Three charges in a plane: a lower bound from the local energy, built term by term

Particles 1 and 2 move in the xy plane with masses 1 and 4 and charges −1 and −1, around a fixed particle 3 of charge 1.5. The distances of 1 and 2 from 3 are a and b, and from each other u. Throughout, ∇² stands for Σ∇ᵢ²/mᵢ and ∇f·∇g for Σ∇ᵢf·∇ᵢg/mᵢ, summed over the moving particles. E is the ground-state energy. In units with ħ = 1, in which the Coulomb energy of unit charges at unit distance is 1,
  H = −∇²/2 + V, with V = −3/(2a) − 3/(2b) + 1/u.
A large variational calculation gives E ≈ −18.6015 (computed), and the continuum starts at −18. The task is to prove a lower bound without a basis set.

The configurations are |a − b| ≤ u ≤ a + b. The cosines of the triangle's angles at 1, 2 and 3 are c₁ = (a² + u² − b²)/(2au), c₂ = (b² + u² − a²)/(2bu) and c = (a² + b² − u²)/(2ab). The lowest state is unique and has no nodes, so it is a function of a, b and u. With Δ = ∇²,
  |∇a|² = 1, |∇b|² = 1/4, |∇u|² = 5/4, ∇a·∇b = 0, ∇a·∇u = c₁, ∇b·∇u = c₂/4, Δa = 1/a, Δb = 1/(4b), Δu = 5/(4u).

The local energy of φ = exp(−S) is
  W = Hφ/φ = V + ΔS/2 − |∇S|²/2.
For any state ψ of this form, integration by parts gives ⟨ψ|H − W|ψ⟩ = ∫|∇ψ − ψ∇φ/φ|²/2 ≥ 0, so E ≥ inf W (Barta's inequality). Here S must be finite inside the region. It may have cusps, but no kink across a surface, which would add a delta function to W. W is concave in the coefficients of S, so optimizing them is a convex problem with one constraint for each configuration, and only a few constraints are active. Adding a multiple of f to S changes W at the rate Δf/2 − ∇S·∇f. It can raise the best bound by at most its coefficient times the sum of these rates, weighted by the active constraints' Lagrange multipliers. Limits are for ε → 0⁺. Where W diverges, the constraint is that its leading coefficient is not negative, and the rates are those of that coefficient. The rates use the printed coefficients. Multipliers and optimized values are only computed. The multipliers add up to 1, apart from those where W diverges, and negligible ones are left out. “Proved” means that W ≥ the bound, with its denominators cleared, was verified rigorously for all configurations by Bernstein subdivision. Proved bounds are rounded down, and the gaps and their percentages come from the bounds and E as printed.

Start with S = αa + βb + γu, for which
  W = (α − 3)/(2a) + (β − 12)/(8b) + (5γ + 8)/(8u) − α²/2 − β²/8 − 5γ²/8 − αγc₁ − βγc₂/4.
With γ = 0, β = 12 and α = 3, E ≥ −22.5 is proved, which leaves a gap of 3.9 to the computed E.
At the optimum, the active constraints are:
  (1) a = 0.2, b = 1/ε + 0.2, u = 1/ε (particle 2 far away, in line on the same side of 3): W → −α²/2 + αγ − β²/8 − βγ/4 − 5γ²/8 + 5α/2 − 15/2, multiplier 1
  (2) a = 0.2 + ε, b = ε, u = 0.2 (particle 2 at 3, in line on the same side of 3): εW → β/8 − 3/2, multiplier 24
  (3) a = ε, b = 0.2 + ε, u = 0.2 (particle 1 at 3, in line on the same side of 3): εW → α/2 − 3/2, multiplier 1
Constraint (1) lies on a = ℓ, b = 1/ε + ℓ, u = 1/ε for some ℓ, where
  W → (α − 3)/(2ℓ) − (α − γ)²/2 − (β + γ)²/8.

Each new term comes from a scan of simple ones, with constants sized from the variational wave function. Every candidate in turn is added, with all the coefficients roughly optimized, and one is picked by how much of the gap it closes, with a penalty for a long Δf. The other candidates shown are sampled afterwards, favouring those that gain, but leaving out any that beat it or nearly tie. Pairs of the candidates shown are tried too, though some may be skipped. A pair is kept only if it looks clearly better than those tried that include the term picked and have no tiny coefficient. The search also tries dropping a term that it added earlier, or changing any constant in it. These tries are reported only when they are adopted.

Round 1. About 170 candidates are tried for a term δf, including these:
  f = ln(2 + a² + b² + u²), Δf = (20 + 3a² + 12b²)/(2 + a² + b² + u²)².
  f = ab/(a + b), Δf = (a − b)(a³ − 4b³)/(4ab(a + b)³).
  f = a²/(b + u), Δf = 4/(b + u) − a²/(4b(b + u)²) − 5a²/(4u(b + u)²) − 4ac₁/(b + u)² + a²(3 + c₂)/(b + u)³.
  f = b²/(a + u), Δf = 1/(a + u) − b²/(a(a + u)²) − 5b²/(4u(a + u)²) − bc₂/(a + u)² + b²(9 + 8c₁)/(2(a + u)³).
  f = ln(3 + (a − b)²), Δf = 2(a − b)/(a(3 + (a − b)²)) − (a − b)/(2b(3 + (a − b)²)) + 5/(2(3 + (a − b)²)) − 5(a − b)²/(3 + (a − b)²)².
The rates are left out, because not all their weighted sums are reliable.
With all the coefficients optimized again:
  f | best δ | bound
  ln(2 + a² + b² + u²) | no gain (meaning under about 1% of what is left to gain)
  ab/(a + b) | 1.1 | −20.7
  a²/(b + u) | −0.53 | −21.1
  b²/(a + u) | −0.37 | −21.8
  ln(3 + (a − b)²) | no gain
Some of their pairs, including the one that looked best, as δf + ηg:
  f | g | best δ, η | bound
  a²/(b + u) | b²/(a + u) | −0.40, −0.34 | −20.3
  b²/(a + u) | ln(3 + (a − b)²) | −0.37, −0.0041 | −21.8
  ab/(a + b) | a²/(b + u) | 0.87, −0.034 | −20.6
  ln(2 + a² + b² + u²) | b²/(a + u) | 0.15, −0.37 | −21.8
Keep a²/(b + u) and b²/(a + u), so that S = αa + βb + γu + δa²/(b + u) + ηb²/(a + u).
With η = −0.34, δ = −0.4, γ = −0.4, β = 11.62 and α = 2.93, E ≥ −20.35 is proved, which leaves a gap of 1.7.
At the optimum, the active constraints are:
  (1) a = 1/ε² + 1/ε, b = 1/ε, u = 1/ε² (both far away, in line on the same side of 3): W → −α²/2 − αγ − αδ − β²/8 + βγ/4 − 5γ²/8 − γδ − δ²/2, multiplier 0.45
  (2) a = 1/ε², b = 1/ε, u = 1/ε² + 1/ε (both far away, in line on opposite sides of 3): W → −α²/2 − αγ − αδ − β²/8 − βγ/4 + βδ/2 − 5γ²/8 − γδ/2 − δ², multiplier 0.33
  (3) a = 1/ε, b = 1/ε² + 1/ε, u = 1/ε² (both far away, in line on the same side of 3): W → −α²/2 + αγ − β²/8 − βγ/4 − βη/4 − 5γ²/8 − γη/4 − η²/8, multiplier 0.22
  (4) a = 0.31ε, b = ε, u = 1.31ε (both at 3, in line on opposite sides of 3): the coefficient of 1/ε in W, multiplier 1.2
  (5) a = ε, b = 0.044ε, u = 1.044ε (both at 3, in line on opposite sides of 3): the coefficient of 1/ε in W, multiplier 0.98

Round 2. About 170 candidates are tried for a term ζf, including these:
  f = ln(1 + a), Δf = 1/(a(1 + a)) − 1/(1 + a)².
  f = bu/(b + u), Δf = −(2a²bu − 5b⁴ + 3b³u − bu³ − u⁴)/(4bu(b + u)³).
  f = au/(0.5 + a + u)², Δf = 5a/(4u(0.5 + a + u)²) + u/(a(0.5 + a + u)²) + 2c₁/(0.5 + a + u)² − a(15 + 8c₁)/(2(0.5 + a + u)³) − 2u(3 + 2c₁)/(0.5 + a + u)³ + 3au(9 + 8c₁)/(2(0.5 + a + u)⁴).
  f = ln(0.3 + a + b), Δf = 1/(a(0.3 + a + b)) + 1/(4b(0.3 + a + b)) − 5/(4(0.3 + a + b)²).
  f = (b − u)²/(3 + b + u), Δf = (b − u)/(2b(3 + b + u)) − 5(b − u)/(2u(3 + b + u)) + (3 − c₂)/(3 + b + u) − (b − u)²/(4b(3 + b + u)²) − 5(b − u)²/(4u(3 + b + u)²) + 4(b − u)/(3 + b + u)² + (3 + c₂)(b − u)²/(3 + b + u)³.
  f = (u − a)²/(0.5 + a + u)².
  f = a(b − u)/(3 + b + u).
With all the coefficients optimized again:
  f | rates at (1), (2), (3), (4), (5) | weighted sum | best ζ | bound
  ln(1 + a) | 0, 0, 0, 1.6, 0.5 | 2.4 | 1.1 | −19.51
  bu/(b + u) | −3.01, −3.01, −0.528, 0.0465, 2.42 | −0.037 | no gain
  au/(0.5 + a + u)² | 0, 0, 0, 0, 0 | 0 | no gain
  ln(0.3 + a + b) | 0, 0, 0, 5.8, 11 | 18 | 0.12 | −19.43
  (b − u)²/(3 + b + u) | 9.9, 3.9, 0, 0, 0 | 5.7 | 0.016 | −20.27
  (u − a)²/(0.5 + a + u)² | 0, 0, 0, 0, 0 | 0 | no gain
  a(b − u)/(3 + b + u) | −3.9, −3.9, 0, 0, 0 | −3.0 | −0.023 | −20.28
Keep ln(0.3 + a + b), so that S = αa + βb + γu + δa²/(b + u) + ηb²/(a + u) + ζ ln(0.3 + a + b).
With ζ = 0.13, η = −0.3, δ = −0.54, γ = −0.6, β = 11.46 and α = 2.7, E ≥ −19.47 is proved, which leaves a gap of 0.87.
At the optimum, the active constraints are:
  (1) a = 0.496, b = 0.042, u = 0.502 (96° apart as seen from 3): multiplier 0.61
  (2) a = 3.71, b = 0.11, u = 3.6 (in line on the same side of 3): multiplier 0.15
  (3) a = 0.051, b = 0.12, u = 0.127 (86° apart as seen from 3): multiplier 0.14
  (4) a = 1/ε, b = 1/ε² + 1/ε, u = 1/ε² (both far away, in line on the same side of 3): W → −α²/2 + αγ − β²/8 − βγ/4 − βη/4 − 5γ²/8 − γη/4 − η²/8, multiplier 0.1
  (5) a = 1/ε + ε, b = ε, u = 1/ε (particle 2 at 3, particle 1 far away, in line on the same side of 3): εW → β/8 − δ/8 − 3/2, multiplier 6.3

Round 3. About 170 candidates are tried for a term κf, including these:
  f = 1/(5 + a + u), Δf = −1/(a(5 + a + u)²) − 5/(4u(5 + a + u)²) + (9 + 8c₁)/(2(5 + a + u)³).
  f = ab/(a + b).
  f = (u − a)/(0.5 + a + u), Δf = (5a − 4u + 30a² − 2au − 24u² + 8a³ − 8a²u + 32ab² − 32b²u)/(2au(1 + 2a + 2u)³).
  f = ln(0.3 + b + u), Δf = 1/(4b(0.3 + b + u)) + 5/(4u(0.3 + b + u)) − (3 + c₂)/(2(0.3 + b + u)²).
  f = ln(1 + a² + b²), Δf = 5/(1 + a² + b²) − 4a²/(1 + a² + b²)² − b²/(1 + a² + b²)².
  f = ln(1 + a).
  f = (a − b)²/(0.3 + u), Δf = 2(a − b)/(a(0.3 + u)) − (a − b)/(2b(0.3 + u)) + 5/(2(0.3 + u)) − 5(a − b)²/(4u(0.3 + u)²) + (a − b)(c₂ − 4c₁)/(0.3 + u)² + 5(a − b)²/(2(0.3 + u)³).
With all the coefficients optimized again:
  f | rates at (1), (2), (3), (4), (5) | weighted sum | best κ | bound
  1/(5 + a + u) | 0.0668, 0.00132, −0.313, 0, 0 | −0.0029 | no gain
  ab/(a + b) | −0.433, −1.84, 0.317, −3.3, 0.125 | −0.038 | no gain
  (u − a)/(0.5 + a + u) | −0.28, 0.39, −8.9, 0, 0 | −1.4 | −0.14 | −19.37
  ln(0.3 + b + u) | −2.3, −0.10, −2.9, 0, 0 | −1.8 | −0.062 | −19.37
  ln(1 + a² + b²) | 0.12, −0.80, 1.5, 0, 0 | 0.16 | no gain
  ln(1 + a) | −0.70, −0.33, 6.3, 0, 0 | 0.41 | 0.18 | −19.41
  (a − b)²/(0.3 + u) | 0.25, −0.57, 0.20, 0.66, −0.25 | −1.4 | −0.23 | −19.30
Keep (a − b)²/(0.3 + u), so that S = αa + βb + γu + δa²/(b + u) + ηb²/(a + u) + ζ ln(0.3 + a + b) + κ(a − b)²/(0.3 + u).
With κ = −0.2, ζ = 0.13, η = −0.09, δ = −0.35, γ = −0.54, β = 11.33 and α = 2.54, E ≥ −19.33 is proved, which leaves a gap of 0.73.
At the optimum, the active constraints are:
  (1) a = 0.484, b = 0.043, u = 0.473 (73° apart as seen from 3): multiplier 0.84
  (2) a = 1/ε², b = 1/ε, u = 1/ε² + 1/ε (both far away, in line on opposite sides of 3): multiplier 0.06
  (3) a = 0.184, b = 0.014, u = 0.198 (in line on opposite sides of 3): multiplier 0.06
  (4) a = 0.029, b = 0.183, u = 0.182 (83° apart as seen from 3): multiplier 0.04

Round 4. About 170 candidates are tried for a term νf, including these:
  f = (b − u)³/(0.3 + a)², Δf = 3(b − u)²/(4b(0.3 + a)²) − 15(b − u)²/(4u(0.3 + a)²) + 3(3 − c₂)(b − u)/(0.3 + a)² − 2(b − u)³/(a(0.3 + a)³) + 12c₁(b − u)²/(0.3 + a)³ + 6(b − u)³/(0.3 + a)⁴.
  f = u², Δf = 5. It makes ε²W → −5ν²/2 at a = 0.2, b = 1/ε + 0.2, u = 1/ε, so ν = 0.
  f = ln(0.2 + a + b − u), Δf = 1/(a(0.2 + a + b − u)) + 1/(4b(0.2 + a + b − u)) − 5/(4u(0.2 + a + b − u)) − (5 − 4c₁ − c₂)/(2(0.2 + a + b − u)²).
  f = b/(2 + a + u), Δf = 1/(4b(2 + a + u)) − b/(a(2 + a + u)²) − 5b/(4u(2 + a + u)²) − c₂/(2(2 + a + u)²) + b(9 + 8c₁)/(2(2 + a + u)³).
  f = a(b − u)/(1 + b + u).
  f = (a − b)²/(1 + u), Δf = 2(a − b)/(a(1 + u)) − (a − b)/(2b(1 + u)) + 5/(2(1 + u)) − 5(a − b)²/(4u(1 + u)²) + (a − b)(c₂ − 4c₁)/(1 + u)² + 5(a − b)²/(2(1 + u)³).
  f = ln(0.5 + b² + u²), Δf = 4(3 + a² + 4b²)/(1 + 2b² + 2u²)².
With all the coefficients optimized again:
  f | rates at (1), (2), (3), (4) | weighted sum | best ν | bound
  (b − u)³/(0.3 + a)² | −2.3, 1.5, 2.5, 0.028 | −1.7 | −0.044 | −19.24
  ln(0.2 + a + b − u) | −9.0, 0, 42, 31 | −3.8 | −0.018 | −19.27
  b/(2 + a + u) | −0.021, 0, 2.5, −1.5 | 0.072 | 0.46 | −19.28
  a(b − u)/(1 + b + u) | −0.30, −4.6, 0.50, −0.073 | −0.50 | −0.10 | −19.27
  (a − b)²/(1 + u) | 0.16, 7.6, −0.52, −3.3 | 0.43 | 0.18 | −19.26
  ln(0.5 + b² + u²) | 1.5, 0, 1.6, 1.6 | 1.4 | 0.26 | −19.12
Keep ln(0.5 + b² + u²), so that S = αa + βb + γu + δa²/(b + u) + ηb²/(a + u) + ζ ln(0.3 + a + b) + κ(a − b)²/(0.3 + u) + ν ln(0.5 + b² + u²).
With ν = 0.26, κ = −0.4, ζ = 0.25, η = −0.06, δ = −0.2, γ = −0.83, β = 11.05 and α = 2.18, E ≥ −19.14 is proved, which leaves a gap of 0.54.

So far, S = 2.18a + 11.05b − 0.83u − 0.2a²/(b + u) − 0.06b²/(a + u) + 0.25 ln(0.3 + a + b) − 0.4(a − b)²/(0.3 + u) + 0.26 ln(0.5 + b² + u²)
gives E ≥ −19.14. The gap is 14% of the first one, and 90% of the binding energy. Optimized, all the terms give −19.12, and leaving out one that was added earlier would give:
  without a²/(b + u): −19.23
  without b²/(a + u): −19.13
  without ln(0.3 + a + b): −20.28
  without (a − b)²/(0.3 + u): −19.43

The search went further. Those steps are left out, as each gained little or was not proved, but they did lead to a better bound. The best one proved is E ≥ −19.05, which leaves a gap of 0.45, and comes from
  S = 2.03a + 10.914b − 0.678u − 0.17a²/(b + u) + 0.245 ln(0.3 + a + b) − 0.4(a − b)²/(0.3 + u) + 0.2 ln(0.5 + b² + u²) − 0.004 ln(0.03 + b) + 0.5ab/(a + b + u).